Building the Kantorovich potential of four electrons on 8 sites of a triangular lattice

A finite lattice model has four electrons, at most one per site. Along two unit vectors at 60°, the sites are A (4,0), B (3,1), C (0,2), D (1,2), E (2,2), F (0,3), G (1,3), H (2,3):

        A
       B
  C D E
   F G H

The Coulomb pair energy 60/r is rounded to w = 60, 35, 30, 23, 20, 17, 17 at squared distances r² = 1, 3, 4, 7, 9, 12, 13. The mean occupations are ρ = A 0.8, B 0.2, C 0.6, D 0.4, E 0.6, F 0.6, G 0.2, H 0.6. A plan is a mixture of configurations (lists of occupied sites) with these means, and V is the least mean repulsion of any plan. No quantum state with these occupations has less.

The pair energies are
   B  C  D  E  F  G  H
A 60 17 23 30 17 20 23
B    23 35 60 23 30 35
C       60 30 60 35 23
D          60 60 60 35
E             35 60 60
F                60 30
G                   60

Given any potential u on the sites, call a configuration's repulsion minus its sum of u its net energy. If c is the lowest of the 70 net energies, averaging gives V ≥ c + Σ u_i ρ_i. Start from the Fermi–Amaldi potential, 3/4 of Σ_{j≠i} w_ij ρ_j, rounded: u = A 58, B 114, C 88, D 125, E 110, F 97, G 131, H 89. The lowest is BCGH, with c = 206 − 114 − 88 − 131 − 89 = −216, so V ≥ −216 + 375.8 = 159.8.

If every lowest configuration has at most k electrons in a set S, but ρ(S) > k, raising u on S by δ gains δ(ρ(S) − k), until a fuller configuration ties. Each step scans many sets for an S with a large gain. It lists the configurations that are lowest, then one that ties with them soonest and its present net energy.
1. S = ACEFH has ρ = 3.2 but gets 2 from BCGH. ACEG has 3 there, at 192 − 58 − 88 − 110 − 131 = −195, so δ = 21. Now u = (79, 114, 109, 125, 131, 118, 131, 110), c = −258, V ≥ 185.
2. S = ADEFH has ρ = 3 but gets at most 2 from ACEG, BCGH. ADFH has 4 there, at 188 − 79 − 125 − 118 − 110 = −244, so δ = 14/2 = 7. Now u = (86, 114, 109, 132, 138, 125, 131, 117), c = −272, V ≥ 192.
3. S = CDEH has ρ = 2.2 but gets 2 from ACEG, ADFH. ACEH has 3 there, at 183 − 86 − 109 − 138 − 117 = −267, so δ = 5. Now u = (86, 114, 114, 137, 143, 125, 131, 122), c = −282, V ≥ 193.
4. S = CDEF has ρ = 2.2 but gets 2 from ACEG, ACEH, ADFH. ACEF has 3 there, at 189 − 86 − 114 − 143 − 125 = −279, so δ = 3. Now u = (86, 114, 117, 140, 146, 128, 131, 122), c = −288, V ≥ 193.6.
5. S = BDE has ρ = 1.2 but gets 1 from ACEF, ACEG, ACEH, ADFH. BDFH has 2 there, at 218 − 114 − 140 − 128 − 122 = −286, so δ = 2. Now u = (86, 116, 117, 142, 148, 128, 131, 122), c = −290, V ≥ 194.

The lowest configurations can now be mixed into ρ, and such a plan attains the bound:
probability | configuration | repulsion | sum of u
0.2 | ACEF | 17 + 30 + 17 + 30 + 60 + 35 = 189 | 479
0.2 | ACEG | 17 + 30 + 20 + 30 + 35 + 60 = 192 | 482
0.2 | ACEH | 17 + 30 + 23 + 30 + 23 + 60 = 183 | 473
0.2 | ADFH | 23 + 17 + 23 + 60 + 35 + 30 = 188 | 478
0.2 | BDFH | 35 + 23 + 35 + 60 + 35 + 30 = 218 | 508
Hence V = 0.2·189 + 0.2·192 + 0.2·183 + 0.2·188 + 0.2·218 = 194, which is 56.72 below the mean field, Σ_{i<j} w_ij ρ_i ρ_j = 250.72. Relative to that 56.72, the gap was 60% initially, 16% after step 1, 1.8% after step 3 and 0.71% after step 4.

Other starting points would have given:
trial potential | u, rounded | lowest | V ≥ | gap
zero | 0, 0, 0, 0, 0, 0, 0, 0 | ACFH | 170 | 42%
the Hartree potential Σ_{j≠i} w_ij ρ_j | 77, 153, 117, 166, 147, 129, 175, 119 | BCDG | 132.8 | 108%
the potential of ρ less the one unit of charge nearest the site (its own first) | 65, 105, 93, 130, 123, 105, 127, 95 | BDFH | 183 | 19%